Beyond T2 with three-electron density matrices: singlet ZnSe, (6e, 7o)

The bond length is set to 2.17 Å. H is the Coulomb Hamiltonian of 6 electrons in the 7 natural orbitals of a ¹A₁ CASSCF/cc-pVDZ solution, with 29 inner orbitals (15 a₁, 2 a₂, 6 b₁, 6 b₂) kept full. This finite model is defined by its integrals in double precision, and its lower bounds say nothing about the continuum.

Orbitals (C2v labels; main atomic weights; outer means beyond the valence shells):
1 (b₁), 2 (b₂): Se 4pπ
3 (a₁): σ; Se 4p 53%, Zn 4s 36%
4 (a₁): σ*; Zn 4s 49%, Se 4p 42%
5 (b₁), 6 (b₂): Zn 4pπ
7 (a₁): outer σ

The determinant Φ with occupations |2220000⟩ lies at −4177.6313 hartree. E is H's lowest singlet eigenvalue, in millihartree (mEh) from there, and −E will be called the correlation energy. How much of the gap that the two-electron conditions leave do the four three-electron conditions close, and which of them matter?

Energy bounds are rounded outwards (lower ones down, upper ones up). The gaps and percentages that follow come from the printed numbers, except the last sentence's shares, which are rounded to add up to 100%.

⟨H⟩ is linear in the one- and two-electron density matrices (the moments), so its minimum under conditions that every state obeys is a lower bound, here certified in interval arithmetic. The minimizing moments are called the optimum. With annihilators a, occupations n = a†a and their total N, ⟨B†B⟩ ≥ 0 for any linear combination B of monomials aa (D), a†a† (Q) or a†a (G). For aaa (T1) or a†aa (T2), the three-electron terms cancel in ⟨B†B + BB†⟩ ≥ 0. The moments are spin-invariant, and obey the sum rules ⟨X(N − 6)⟩ = ⟨XS_z⟩ = 0 for X = 1 or a†a.

Full CI (142 ¹A₁ functions) gives a state Ψ with the leading weights |2220000⟩ 0.924, |2202000⟩ 0.023, |1211100⟩ 0.012, |2111010⟩ 0.012, |1120110⟩ 0.0060, |0220200⟩ 0.0042. Ψ proves E ≤ −65.4360 and is numerically exact, so a lower bound's gap to that is its own slack. With two-electron moments alone:
conditions | E ≥ | gap | gap over −E | seconds
DQG | −72.81 | 7.374 | 11% | 0.09
DQG+T1 | −69.09 | 3.654 | 5.6% | 0.2
DQG+T1+T2 | −65.660 | 0.224 | 0.34% | 0.8

T1 and T2 each ask only that a sum of two squares be positive. With three-electron moments as further unknowns, each square can be held positive alone: ⟨B†B⟩ ≥ 0 for B of type aaa (D3) and a†a†a† (Q3), which add up to T1, and a†aa (E3) and a†a†a (F3), which add up to T2. The sum rules, now also with X = a†a†aa, tie the 20 electron triples to the 15 pairs. The unknowns grow from 209 to 2,027, and the new conditions are matrices of these sizes, by spatial symmetry.
operators | a₁ | a₂ | b₁ | b₂
D3, Q3, spin 1/2 | 32 | 24 | 28 | 28
D3, Q3, spin 3/2 | 7 | 12 | 8 | 8
E3, F3, spin 1/2 | 99 | 72 | 86 | 86
E3, F3, spin 3/2 | 39 | 36 | 36 | 36

Each line below adds some of them to DQG+T1+T2. An eigenvalue is the least value of a condition's mean square over B with coefficients of norm 1, and the last column has those below −10⁻⁵ of the conditions left out, at the optimum found. That optimum is uncertified. Its three-electron moments do not enter ⟨H⟩ and need not be unique, so one violated inequality can sometimes be mended at no cost, even where the whole condition cannot.
added | E ≥ | gap over −E | share of the DQG+T1+T2 gap closed | seconds | eigenvalues
D3 and Q3 | −65.660 | 0.34% | 0% | 6.8 | E3 −0.0049, F3 −0.0047
E3 | −65.4623 | 0.040% | 88% | 7.5 | Q3 −0.00016, F3 −0.00045
F3 | −65.5109 | 0.11% | 67% | 8.2 | D3 −0.00044, E3 −0.00076
E3 and F3 | −65.4473 | 0.017% | 95% | 9.9 | –
all four | −65.4468 | 0.017% | 95% | 10 | –

With D3 and Q3, the optimum violates E3, for example on orbitals 1 [Se 4pπ], 3 [σ] and 7 [outer σ]. Take B₁ = a†₇↓a₃↑a₁↑ and B₂ = a†₁↓a₇↑a₃↑.
rounded mean of | Ψ | optimum
B₁†B₁ = n₁↑n₃↑(1−n₇↓) = n₁↑n₃↑ − n₁↑n₃↑n₇↓ | 0.94015 | 0.93967
B₂†B₂ = (1−n₁↓)n₃↑n₇↑ | 0.00038 | 0.00026
B₁†B₂ = n₃↑a†₁↑a†₁↓a₇↓a₇↑ | −0.01843 | −0.01900
In the last column the cross term's size exceeds the Cauchy–Schwarz limit √(0.93967×0.00026) = 0.01563. For B = B₁ + 37B₂, ⟨B†B⟩ = 0.93967 + 1369×0.00026 − 74×0.01900 = −0.11039, against 0.09655 in Ψ. T2 lets this pass, because the optimum's ⟨BB†⟩ is about 50, which makes up for it. Imposing this 2×2 block alone gains next to nothing.

With F3, the optimum violates E3, for example on orbitals 3 [σ], 4 [σ*], 5 [Zn 4pπ] and 7 [outer σ]. Take B₁ = a†₃↓a₅↑a₃↑, B₂ = a†₄↓a₇↑a₅↑ and B₃ = a†₅↓a₇↑a₄↑.
rounded mean of | Ψ | optimum
B₁†B₁ = n₃↑(1−n₃↓)n₅↑ = n₃↑n₅↑ − n₃↑n₃↓n₅↑ | 0.00427 | 0.00427
B₂†B₂ = (1−n₄↓)n₅↑n₇↑ | 0.00043 | 0.00046
B₃†B₃ = n₄↑(1−n₅↓)n₇↑ | 0.00006 | 0.00003
B₁†B₂ = −n₅↑a†₃↑a†₄↓a₇↑a₃↓ | 0.00127 | 0.00128
B₁†B₃ = a†₃↑a†₅↑a₃↓a†₅↓a₇↑a₄↑ = −a†₃↑a†₅↑a†₅↓a₇↑a₄↑a₃↓ | −0.00001 | −0.00001
B₂†B₃ = −n₇↑a†₅↑a†₅↓a₄↓a₄↑ | −0.00002 | −0.00016
For B = B₁ − 3B₂ − 4B₃, the last column gives ⟨B†B⟩ = 0.00427 + 9×0.00046 + 16×0.00003 − 6×0.00128 + 8×0.00001 − 24×0.00016 = −0.00255, against 0.00108 in Ψ. T2 lets this pass, because the optimum's ⟨BB†⟩ is about 0.26, which makes up for it. Imposing this 3×3 block alone gives E ≥ −65.5107, closing 0.3% of the gap of that rung.

The optima can be compared with Ψ. In this selection, n with no arrow counts both spins, and S is an orbital's spin.
rounded mean of | Ψ | all four | DQG+T1+T2 | DQG
n₁, n₂ | 1.966 | 1.966 | 1.966 | 1.949
n₃ | 1.910 | 1.910 | 1.910 | 1.907
n₄ | 0.079 | 0.079 | 0.080 | 0.100
n₅, n₆ | 0.036 | 0.036 | 0.036 | 0.042
n₇ | 0.007 | 0.007 | 0.007 | 0.011
a†₄↑a†₄↓a₃↓a₃↑ | −0.151 | −0.151 | −0.151 | −0.155
a†₅↑a†₅↓a₁↓a₁↑ | −0.067 | −0.067 | −0.068 | −0.078
a†₅↑a†₅↓a₃↓a₃↑ | −0.048 | −0.048 | −0.048 | −0.071
S₃·S₄ | −0.015 | −0.015 | −0.014 | −0.012
S₁·S₅ | −0.012 | −0.012 | −0.012 | −0.012

So −65.4468 ≤ E ≤ −65.4360. The three-electron conditions divide the gap by about 0.224/0.0108 = 21, for 13 times the run time. What is left is the sum of the certificate's squares in Ψ. In the one found, before rounding, E3 holds 74%, F3 holds 22% and D3 holds 4%.